A local energy with a node for a linear-plus-quadratic potential in three dimensions

(a) A particle in three dimensions has H = −∇² + V with V = r²/2 + r (ħ²/2m = 1). E₀ < E₁ < … are its levels with angular momentum ℓ = 1. Bound the excited level E₁.
(b) As in (a), with V = 4r² + r.

Bounds are rounded outwards (lower ones down, upper ones up). Gaps and percentages come from the rounded numbers as printed.

(a) Writing ψ = rYf(r), with Y a spherical harmonic, makes f a radial function in 5 dimensions, with ∇²f = f″ + 4f′/r and weight r⁴.

Let ξ = P exp(−∫W dr) have one node. States that vanish at ξ's node form a subspace of codimension one, on which Barta's argument works on each side, so E₁ ≥ inf U with U = Hξ/ξ = V + div W − W² + (2WP′ − ∇²P)/P and div W = W′ + 4W/r. W is chosen to cancel the pole, and primes mean d/dr.

Take P = r − 8/5 and W = 7r/10 + 13/100. Then
  2WP′ − ∇²P = 7r/5 + 13/50 − 4/r = (7/5 + 5/(2r))(r − 8/5)
  V + div W − W² = r²/100 + 409r/500 + 34831/10000 + 13/(25r)
  U = r²/100 + 409r/500 + 48831/10000 + 151/(50r)
  r(U − 403/50) = r³/100 + 409r²/500 − 31769r/10000 + 151/50 = (1/100)r(r − 2)² + (429/500)(r − 15/8)² + 3r/5000 + 23/6400 ≥ 0
so E₁ ≥ 403/50 = 8.06.

Upper bound. The eigenvalues of H on any two-dimensional subspace, its Ritz values, lie above E₀ and E₁ in turn. Take φ = r^(5/2) e^(−3r) and the orthogonal χ = (r − 5/3)φ. Matrix elements are taken as (g, Hh) = ∫(g′h′ + Vgh). Averaging over the normalized φ², ⟨rⁿ⁺¹⟩/⟨rⁿ⟩ = (n + 10)/6, so ⟨1/r²⟩ = 1/2, ⟨1/r⟩ = 2/3, ⟨r⟩ = 5/3, ⟨r²⟩ = 55/18, ⟨r³⟩ = 55/9 and ⟨r⁴⟩ = 715/54. Then
  (φ, Hφ) = ⟨r²/2 + r + 9 − 15/r + 25/(4r²)⟩ = 55/36 + 5/3 + 9 − 10 + 25/8 = 383/72
  (φ, Hχ) = ⟨r³/2 + r²/6 + 22r/3 − 33 + 135/(4r) − 125/(12r²)⟩ = 55/18 + 55/108 + 110/9 − 33 + 45/2 − 125/24 = 17/216
  (χ, Hχ) = ⟨r⁴/2 − 2r³/3 + 127r²/18 − 434r/9 + 389/4 − 425/(6r) + 625/(36r²)⟩ = 715/108 − 110/27 + 6985/324 − 2170/27 + 389/4 − 425/9 + 625/72 = 1583/648
  ‖χ‖² = ⟨r² − 10r/3 + 25/9⟩ = 55/18 − 50/9 + 25/9 = 5/18
The Ritz values solve (E − 383/72)(E − 1583/180) = 289/12960, so E₀ ≤ 5081/720 − √((139/80)² + 289/12960) < 5.32 and E₁ ≤ 5081/720 + √((139/80)² + 289/12960) < 8.81.

So 8.06 ≤ E₁ ≤ 8.81, a gap of 22% of the spacing E₁ − E₀ (3.37). Numerically (uncertified) E₁ ≈ 8.593. On the same scale the lower bound misses it by 16%, and the upper by 6.4%.

(b) Take P = r − 1 and W = 2r. Then
  2WP′ − ∇²P = 4r − 4/r = (4 + 4/r)(r − 1)
  V + div W − W² = r + 10
  U = r + 14 + 4/r
  r(U − 18) = r² − 4r + 4 = (r − 2)² ≥ 0
so E₁ ≥ 18.

Take P = r − 11/10 and W = 2r − 21/55. Then
  2WP′ − ∇²P = 4r − 42/55 − 4/r = (4 + 40/(11r))(r − 11/10)
  V + div W − W² = 139r/55 + 29809/3025 − 84/(55r)
  U = 139r/55 + 41909/3025 + 116/(55r)
  r(U − 92/5) = 139r²/55 − 13751r/3025 + 116/55 = (139/55)(r − 9/10)² + 2r/605 + 31/500 ≥ 0
so E₁ ≥ 92/5 = 18.4.

Upper bound. Take φ = r³ e^(−5r) and the orthogonal χ = (r − 11/10)φ. Averaging over the normalized φ², ⟨rⁿ⁺¹⟩/⟨rⁿ⟩ = (n + 11)/10, so ⟨1/r²⟩ = 10/9, ⟨1/r⟩ = 1, ⟨r⟩ = 11/10, ⟨r²⟩ = 33/25, ⟨r³⟩ = 429/250 and ⟨r⁴⟩ = 3003/1250. Then
  (φ, Hφ) = ⟨4r² + r + 25 − 30/r + 9/r²⟩ = 132/25 + 11/10 + 25 − 30 + 10 = 569/50
  (φ, Hχ) = ⟨4r³ − 17r²/5 + 239r/10 − 125/2 + 45/r − 99/(10r²)⟩ = 858/125 − 561/125 + 2629/100 − 125/2 + 45 − 11 = 83/500
  (χ, Hχ) = ⟨4r⁴ − 39r³/5 + 691r²/25 − 9379r/100 + 493/4 − 627/(10r) + 1089/(100r²)⟩ = 6006/625 − 16731/1250 + 22803/625 − 103169/1000 + 493/4 − 627/10 + 121/10 = 10953/5000
  ‖χ‖² = ⟨r² − 11r/5 + 121/100⟩ = 33/25 − 121/50 + 121/100 = 11/100
The Ritz values solve (E − 569/50)(E − 10953/550) = 6889/27500, so E₀ ≤ 4303/275 − √((2347/550)² + 6889/27500) < 11.36 and E₁ ≤ 4303/275 + √((2347/550)² + 6889/27500) < 19.95.

So 18.40 ≤ E₁ ≤ 19.95, a gap of 19% of the spacing E₁ − E₀ (8.32). Numerically (uncertified) E₁ ≈ 19.370. On the same scale the lower bounds 18.00 and 18.40 miss it by 16% and 12%, and the upper by 7.0%.